First hole band in a continuum model of alternately twisted trilayer WS₂ at 3.7°, with a 10 meV bias

Take a moiré period of 4.9 nm and a mass of 0.4 mₑ, rounded so that a wave p = (h, j), in reciprocal vectors 60° apart, costs 209|p|² = 209(h² + hj + j²) meV. Summing over g = (1, 0), (−1, 1), (0, −1), and with illustrative couplings, one valley's holes see −22 Σ cos(g·r + 75°) + 5 in layer 1, −44 Σ cos(g·r − 75°) in layer 2 and −22 Σ cos(g·r + 75°) − 5 in layer 3. Tunnelling out of layer 2 multiplies by −18 Σ exp(iq·r), over q = (−1/3, −1/3), (2/3, −1/3), (−1/3, 2/3). Bloch vector k has p = k + G + K in layers 1 and 3 and k + G − K in layer 2, with K = (1/3, 1/3). G is any reciprocal vector. With bands E₁(k) ≤ E₂(k) ≤ …, bound the first one's width W and the gap Δ = min E₂ − max E₁, and test whether the band is topological.

Bounds not marked as approximate are rounded outwards (lower ones down, upper ones up), scaled squared distances up and margins down. Percentages and bounds on W and Δ come from the printed numbers.

The potential is at least −93.4 and the tunnelling at most 76.4 in norm, so H ≥ 209|p|² − 169.8. Using that on the waves beyond a cutoff, in the Schur complement, gives a lower matrix to set against Ritz's. At Γ and ±K, combine each wave with its turns by 120°, which takes (1, 0) to (−1, 1), and by 240°, weighted by 1, ωᵐ and ω²ᵐ, with ω = exp(2πi/3). H conserves this rotation index m, and the waves with |p|² ≤ 1/3 give these small matrices:

k | m | layer: diagonal entry | size of coupling | lowest level ≤ | with more waves
Γ | 0 | 1: 209/3 + 5 − 22 cos 75° ≈ 68.97; 2: 209/3 − 44 cos 75° ≈ 58.28; 3: 209/3 − 5 − 22 cos 75° ≈ 58.97 | 36, 36 | 10.0 | [4.5, 4.6]
Γ | 1 | 1: 209/3 + 5 − 22 cos 195° ≈ 95.92; 2: 209/3 − 44 cos 195° ≈ 112.17; 3: 209/3 − 5 − 22 cos 195° ≈ 85.92 | 18, 18 | 73.0 | [58.3, 58.4]
Γ | 2 | 1: 209/3 + 5 − 22 cos 315° ≈ 59.11; 2: 209/3 − 44 cos 315° ≈ 38.55; 3: 209/3 − 5 − 22 cos 315° ≈ 49.11 | 18, 18 | 19.5 | [16.9, 17.0]
K | 0 | 1: 209/3 + 5 − 22 cos 75° ≈ 68.97; 2: 0; 3: 209/3 − 5 − 22 cos 75° ≈ 58.97 | 18√3, 18√3 | −22.5 | [−33.3, −33.2]
K | 1 | 1: 209/3 + 5 − 22 cos 315° ≈ 59.11; 3: 209/3 − 5 − 22 cos 315° ≈ 49.11 | 0 | 49.2 | [42.9, 43.0]
K | 2 | 1: 209/3 + 5 − 22 cos 195° ≈ 95.92; 3: 209/3 − 5 − 22 cos 195° ≈ 85.92 | 0 | 86.0 | [73.4, 73.5]
−K | 0 | 1: 5; 2: 209/3 − 44 cos 75° ≈ 58.28; 3: −5 | 18√3, 18√3 | −24.5 | [−29.3, −29.2]
−K | 1 | 2: 209/3 − 44 cos 315° ≈ 38.55 | – | 38.6 | [26.4, 26.5]
−K | 2 | 2: 209/3 − 44 cos 195° ≈ 112.17 | – | 112.2 | [86.1, 86.2]

In the whole zone |k| ≤ 1/√3, and one lower matrix serves for all levels below 44 if the omitted waves lie higher:

waves | omitted waves at least | upper − lower for E₁ and E₂ at the corners
36 | 209(√(13/3) − 1/√3)² − 169.8 ≈ 303 | up to about 0.44
63 | 209(√(19/3) − 1/√3)² − 169.8 ≈ 616 | up to about 0.0075

The rotations and a mirror with complex conjugation leave 1/6 of the zone, a triangle with corners Γ = (0, 0), K′ = (2/3, −1/3) and K = (1/3, 1/3) (K′ is equivalent to −K). Cut it into cells, and let μ ≤ E₁ be the lower matrix's least eigenvalue. For any point c, μ − 209|k − c|² is concave in k, so its least value at the corners bounds the whole cell. With rounded entries, four triangles give E₁ ≥ −40.5:

corners | μ there | c | 209 × squared distance to c | least difference
Γ, (1/3, −1/6), (1/6, 1/6) | 4.5, −19.0, −21.7 | (0.24, 0.03) | 13.8, 6.1, 3.0 | −25.1
(1/6, 1/6), (1/3, −1/6), K | −21.7, −19.0, −33.3 | (0.33, 0.15) | 5.1, 20.8, 7.2 | −40.5
(1/3, −1/6), (1/2, 0), K | −19.0, −27.2, −33.3 | (0.33, 0.15) | 20.8, 5.5, 7.2 | −40.5
(1/3, −1/6), K′, (1/2, 0) | −19.0, −29.3, −27.2 | (0.59, −0.19) | 12.7, 3.3, 5.7 | −32.9

From above, freeze each cell's lowest state at its centre. Its energy is convex in k, so the corners prove E₁ ≤ 11.0:

corners | frozen state's energy there
Γ, (1/6, −1/12), (1/6, 1/6) | 11.0, −1.1, −15.6
(1/6, −1/12), (1/3, −1/6), (1/6, 1/6) | −3.9, −13.4, −10.7
(1/6, 1/6), (1/3, −1/6), K | −20.3, 1.0, −26.7
(1/3, −1/6), K′, K | −13.1, −14.1, −3.0

E₂ is bounded from below like E₁, after adding to the lower matrix a large multiple of the projector on the centre's lowest state, which has rank one. Conversely, E₁ ≤ −33.294 at K, E₁ ≥ 4.530 at Γ and E₂ ≤ −2.578 at K′, so Δ ≤ −7.108 and W ≥ 37.824. The slack is the distance to that, as a share of it. Now bisect the worst cell repeatedly, each half keeping its parent's bound if that is better. Here the corner values and distances aren't rounded.

triangles, at most | min E₁ ≥ | max E₁ ≤ | min E₂ ≥ | W ≤ | slack | time
4 | −40.2 | 11.0 | −3.1 | 51.2 | 35% | 0.1 s
16 | −33.327 | 4.537 | −2.580 | 37.864 | 0.11% | 0.6 s

So 37.824 ≤ W ≤ 37.864 and −7.117 ≤ Δ ≤ −7.108 meV. The bands overlap in energy, so these bounds don't show that band 1 is separate, or decide its Chern number.

As the phase varies from its 75°, these are the lowest state's m and the least margin by which it lies below the next:

phase | Γ | K | −K
10° | 0, by 74 | 0, by 92 | 0, by 42
40° | 0, by 53 | 0, by 92 | 0, by 36
70° | 0, by 18 | 0, by 78 | 0, by 27
100° | 2, by 14 | 0, by 68 | 0, by 21
130° | 2, by 33 | 0, by 65 | 0, by 18
160° | 2, by 20 | 0, by 66 | 0, by 16

So bands 1 and 2 touch at Γ between 70 and 100°.